The spectral gap from a supersymmetric partner

(a) On the line let W = −(3/2)e^(−2x) + (3/2)e^(−x) + 6 and H₋ = −d²/dx² + W² − W′. Bound the gap Δ above its ground state.
(b) As in (a), with W = −(3/2)e^(−2x) + 2e^(−x) + 6.

Bounds are rounded outwards (lower ones down, upper ones up). Percentages come from the rounded numbers as printed.

(a) With Q = d/dx + W, H₋ = Q†Q annihilates the normalizable exp(−∫W). QQ† has the same spectrum without that zero, so Δ is the lowest level of H = QQ† = −d²/dx² + V, with V = W² + W′. Put y = e^(−x) > 0, so that y′ = −y and V = 9y⁴/4 − 9y³/2 − 51y²/4 + 33y/2 + 36.

The Bakry–Émery bound Δ ≥ inf 2W′ says nothing, as 2W′ = 6y² − 3y gets down to about −0.38.

For real w(x), integrating ‖ψ′ + wψ‖² by parts gives H = A†A + U, with A = d/dx + w and U = V + w′ − w². As A†A ≥ 0, Δ ≥ inf U, and a number lies under U if the difference can be written with no negative term.

With w = ay², U = (9/4 − a²)y⁴ − 9y³/2 − (2a + 51/4)y² + 33y/2 + 36, and inf U is largest near a = −0.178. For w = −y²/4,
  w′ = y²/2 and w² = y⁴/16
  U = 35y⁴/16 − 9y³/2 − 49y²/4 + 33y/2 + 36
  U − 61/4 = 35y⁴/16 − 9y³/2 − 49y²/4 + 33y/2 + 83/4 = (y − 12/5)²(35y²/16 + 6y + 39/20) + 2(y − 87/40)² + 227/4000 ≥ 0
so Δ ≥ 61/4 = 15.25.

With w = by² + a, U = (9/4 − b²)y⁴ − 9y³/2 − (2ab + 2b + 51/4)y² + 33y/2 + 36 − a², and inf U is largest near a = 3.63 and b = −0.825. For w = 7/2 − 3y²/4,
  w′ = 3y²/2 and w² = 9y⁴/16 − 21y²/4 + 49/4
  U = 27y⁴/16 − 9y³/2 − 6y² + 33y/2 + 95/4
  U − 22 = 27y⁴/16 − 9y³/2 − 6y² + 33y/2 + 7/4 = y(y − 7/3)²(27y/16 + 27/8) + (9/16)(y − 5/3)² + 3/16 ≥ 0
so Δ ≥ 22.

With w = ky² + by + a, U = (9/4 − k²)y⁴ − (2bk + 9/2)y³ − (2ak + b² + 2k + 51/4)y² + (−2ab − b + 33/2)y + 36 − a², and inf U is largest near a = 3.16, b = 1.75 and k = −1.50. For w = −3y²/2 + 7y/4 + 25/8,
  w′ = 3y² − 7y/4 and w² = 9y⁴/4 − 21y³/4 − 101y²/16 + 175y/16 + 625/64
  U = 3y³/4 − 55y²/16 + 61y/16 + 1679/64
  U − 415/16 = 3y³/4 − 55y²/16 + 61y/16 + 19/64 = (y − 7/3)²(3y/4 + 1/24) + (1/48)(y − 11/6)² ≥ 0
so Δ ≥ 415/16 > 25.93.

No orthogonality is needed for an upper bound on the partner. Take ψ = φ = y^(21/2) e^(−5y), so that ψ′/φ = 5y − 21/2. Averaging over the normalized φ², ⟨yⁿ⁺¹⟩/⟨yⁿ⟩ = (n + 21)/10, so ⟨y⟩ = 21/10, ⟨y²⟩ = 231/50, ⟨y³⟩ = 5313/500 and ⟨y⁴⟩ = 15939/625. Then
  kinetic = ⟨25y² − 105y + 441/4⟩ = 231/2 − 441/2 + 441/4 = 21/4
  potential = ⟨9y⁴/4 − 9y³/2 − 51y²/4 + 33y/2 + 36⟩ = 143451/2500 − 47817/1000 − 11781/200 + 693/20 + 36 = 53271/2500
and Δ ≤ 21/4 + 53271/2500 = 16599/625 < 26.56.

So 25.93 ≤ Δ ≤ 26.56, a gap of 2.4% of Δ itself. Numerically (uncertified) Δ ≈ 26.333. On the same scale the lower bounds 15.25, 22.00 and 25.93 miss it by 42%, 16% and 1.5%, and the upper by 0.86%.

(b) Put y = e^(−x) > 0, so that y′ = −y and V = 9y⁴/4 − 6y³ − 11y² + 22y + 36.

The Bakry–Émery bound Δ ≥ inf 2W′ says nothing, as 2W′ = 6y² − 4y gets down to about −0.67.

With w = ay², U = (9/4 − a²)y⁴ − 6y³ − (2a + 11)y² + 22y + 36, and inf U is largest near a = −0.150. For w = −y²/3,
  w′ = 2y²/3 and w² = y⁴/9
  U = 77y⁴/36 − 6y³ − 31y²/3 + 22y + 36
  U − 46/3 = 77y⁴/36 − 6y³ − 31y²/3 + 22y + 62/3 = y(y − 8/3)²(77y/36 + 146/27) + (89/27)(y − 5/2)² + 7y/243 + 7/108 ≥ 0
so Δ ≥ 46/3 > 15.3.

With w = by² + ay, U = (9/4 − b²)y⁴ − (2ab + 6)y³ − (a² + 2b + 11)y² + (22 − a)y + 36, and inf U is largest near a = 3.48 and b = −1.50. For w = 7y/2 − 3y²/2,
  w′ = 3y² − 7y/2 and w² = 9y⁴/4 − 21y³/2 + 49y²/4
  U = 9y³/2 − 81y²/4 + 37y/2 + 36
  U − 207/8 = 9y³/2 − 81y²/4 + 37y/2 + 81/8 = (9/2)y(y − 29/12)² + (3/2)(y − 83/32)² + 69/2048 ≥ 0
so Δ ≥ 207/8 > 25.8.

With w = ky² + by + a, U = (9/4 − k²)y⁴ − (2bk + 6)y³ − (2ak + b² + 2k + 11)y² + (−2ab − b + 22)y + 36 − a², and inf U is largest near a = 2.71, b = 2.37 and k = −1.50. For w = −3y²/2 + 29y/12 + 8/3,
  w′ = 3y² − 29y/12 and w² = 9y⁴/4 − 29y³/4 − 311y²/144 + 116y/9 + 64/9
  U = 5y³/4 − 841y²/144 + 241y/36 + 260/9
  U − 57/2 = 5y³/4 − 841y²/144 + 241y/36 + 7/18 = (5/4)y(y − 19/8)² + (7/72)(y − 2)² + 25y/768 ≥ 0
so Δ ≥ 57/2 = 28.5.

Take ψ = φ = y e^(−9y), so that ψ′/φ = 9y − 1. Averaging over the normalized φ², ⟨yⁿ⁺¹⟩/⟨yⁿ⟩ = (n + 2)/18, so ⟨y⟩ = 1/9, ⟨y²⟩ = 1/54, ⟨y³⟩ = 1/243 and ⟨y⁴⟩ = 5/4374. Then
  kinetic = ⟨81y² − 18y + 1⟩ = 3/2 − 2 + 1 = 1/2
  potential = ⟨9y⁴/4 − 6y³ − 11y² + 22y + 36⟩ = 5/1944 − 2/81 − 11/54 + 22/9 + 36 = 74297/1944
and Δ ≤ 1/2 + 74297/1944 = 75269/1944 < 38.8.

So 28.5 ≤ Δ ≤ 38.8, a gap of 35% of Δ itself. Numerically (uncertified) Δ ≈ 29.29. On the same scale the lower bounds 15.3, 25.8 and 28.5 miss it by 48%, 12% and 2.7%, and the upper by 32%.